¹⁷N in the p1/2–s1/2–d5/2 shell model with a Gaussian force, spin 1/2

¹⁷N is modelled as one proton and four neutrons outside an inert ¹²C core, in the finite basis of the orbits 0p1/2, 1s1/2 and 0d5/2 at ε = 0, 3.1 and 3.9 MeV. They interact only through the force v exp(−r₁₂²/b²), for oscillator orbitals of length b, with v = −30, −30, 0 and 0 MeV in triplet-even, singlet-even, triplet-odd and singlet-odd states. Bound E, the lowest of the 35 levels with spin I = 1/2 and either parity.

Bounds are rounded outwards (lower ones down, upper ones up). Gaps come from the printed numbers, and each set of other percentages is rounded to sum to 100%, counting any unlisted rest.

Diagonal elements of the interaction V, in MeV:
p1/2–p1/2, J = 0, 1: −1.71, −2.57
p1/2–s1/2, J = 0, 1: −2.89, −1.92 (T = 0) and 0, −0.96 (T = 1)
p1/2–d5/2, J = 2, 3: −2.52, −2.14 (T = 0) and −0.09, −1.50 (T = 1)
s1/2–s1/2, J = 0, 1: −2.44, −2.44
s1/2–d5/2, J = 2, 3: −0.93, −2.32 (T = 0) and −1.39, 0 (T = 1)
d5/2–d5/2, J = 0…5: −2.48, −1.45, −0.89, −1.20, −0.47, −2.35
Between J = 0 pairs in p1/2, s1/2, d5/2, V ≈ [−1.71, −0.39, −1.60; −0.39, −2.44, −0.80; −1.60, −0.80, −2.48].

Average over all determinants of protons (p1/2)¹, neutrons (p1/2)² (s1/2)². Pair counts times means of the unrounded V, isospin 0 then 1, are 1.5·(−2.566) + 1.5·(−1.711) for p1/2–p1/2, 1·(−2.165) + 5·(−0.722) for p1/2–s1/2 and 1·(−2.441) for s1/2–s1/2. With Σε = 6.2, this centroid, taken without regard to spin, is −8.43.

H is the sum over 10 pairs of V + (ε₁ + ε₂)/4, whose lowest eigenvalues, with their (J, T), are at least −3.112 (0⁺, 1), −2.865 (1⁺, 0), −2.112 (0⁻, 0) and −1.549 (2⁻, 0). So E ≥ 10·(−3.112) ≥ −31.12. By Sasaki's bound one pair state holds at most (5 − 1)/2 = 2 pairs, so filling the multiplets gives E ≥ 6·(−3.112) + 4·(−2.865) ≥ −30.14.

Minimizing ⟨H⟩ over two-body density matrices that obey necessary conditions gives a lower bound. Coupled to good angular momentum, the matrix has 30 entries, with ⟨I²⟩ = 3/4 and ⟨T²⟩ ≥ 15/4. D, Q and G require ⟨O†O⟩ ≥ 0 for O = aa, a†a† and a†a, and T1 and T2 require ⟨O†O + OO†⟩ ≥ 0 for a†a†a† and a†a†a, in blocks labelled by the rank, parity and isospin of O. Where a row's optimum clearly violates a block not yet imposed, one is named. The last row gives up isospin averaging, to fix exactly Z = 1 valence proton.
conditions | blocks, largest size | E ≥ | gap | violated eigenvalue | time
D | 16, 3 | −26.017 | 391% | G(1⁺, 0): −1.7 | 20 ms
DQ | 32, 3 | −25.705 | 383% | G(1⁺, 0): −1.3 | 30 ms
DG | 36, 3 | −12.110 | 59% | T2(1/2⁺, 1/2): −0.17 | 40 ms
DQG | 52, 3 | −12.110 | 59% | T2(1/2⁺, 1/2): −0.17 | 40 ms
+T1 | 75, 8 | −12.043 | 57% | T2(1/2⁺, 1/2): −0.14 | 80 ms
+T2 | 102, 24 | −11.455 | 43% | – | 0.2 s
+sharp Z | 110, 48 | −9.666 | 0.45% | – | 1 s
From above, diagonalization in the better parity sector (156 states, 20 ms) gives −9.647. So −9.666 ≤ E ≤ −9.647 MeV, with the lower bound from the +sharp Z row, whose own certificate isn't printed. Gaps to that upper bound are shares of 4.19 MeV, the depth of V's lowest eigenvalue.

In the trial state, the DQG certificate's squares make up its gap of 2.463 MeV (G 90%, D 10%). Of its 20 G blocks, these matter most. Listed, from unrounded values, are the lowest eigenvalue at the DQ optimum, the MeV lost if the block is dropped, its squares' value in the trial state, and the main transitions in its leading square.
block | eigenvalue | loss | value | transitions
(1⁺, 0) | −1.34 | 3.9 | 1.32 | 46% d5/2→d5/2, 32% s1/2→s1/2, 22% p1/2→p1/2
(2⁻, 0) | −0.35 | 1.3 | 0.11 | 98% d5/2→p1/2
(3⁻, 0) | −0.40 | 1.2 | 0.29 | 90% d5/2→p1/2, 10% p1/2→d5/2
(1⁻, 0) | −0.96 | 0.53 | 0.06 | 96% s1/2→p1/2, 4% p1/2→s1/2
(0⁻, 0) | −0.91 | 0.47 | 0.06 | 100% s1/2→p1/2
(3⁺, 0) | −0.29 | 0.25 | 0.01 | 56% d5/2→d5/2, 38% d5/2→s1/2, 6% s1/2→d5/2
(2⁺, 0) | −0.29 | 0.025 | 0.01 | 84% d5/2→s1/2, 16% s1/2→d5/2
(0⁺, 1) | −0.06 | 0.016 | 0.35 | 79% p1/2→p1/2, 19% s1/2→s1/2

The orbits' occupations (uncertified), and the number of pairs in the fullest J = 0 isotriplet:
optimum | p1/2 | s1/2 | d5/2 | pairs
DQ | 2.59 | 0.88 | 1.53 | 7.50
DQG | 2.95 | 1.04 | 1.01 | 2.38
+T1 | 2.93 | 0.86 | 1.21 | 2.40
+T2 | 3.03 | 0.95 | 1.02 | 2.24
diagonalization | 2.87 | 1.29 | 0.83 | 1.54

The lowest level of each of these spins, with the same H, has these two lower bounds and upper bound:
I | DQG | +T2, proton number fixed exactly | E ≤
1/2 | −12.11 | −9.67 | −9.64
3/2 | −11.94 | −9.40 | −7.57
5/2 | −11.44 | −8.81 | −7.95
7/2 | −10.65 | −7.91 | −6.29
9/2 | −9.38 | −6.60 | −6.49
11/2 | −7.55 | −4.33 | −1.93
13/2 | −5.30 | −1.29 | −1.19
Above the I = 1/2 level, I = 5/2 lies at 0.83 to 1.72, I = 3/2 lies at 0.24 to 2.10 and I = 9/2 lies at 3.04 to 3.18 MeV, and I = 7/2, 11/2 and 13/2 lie above it too.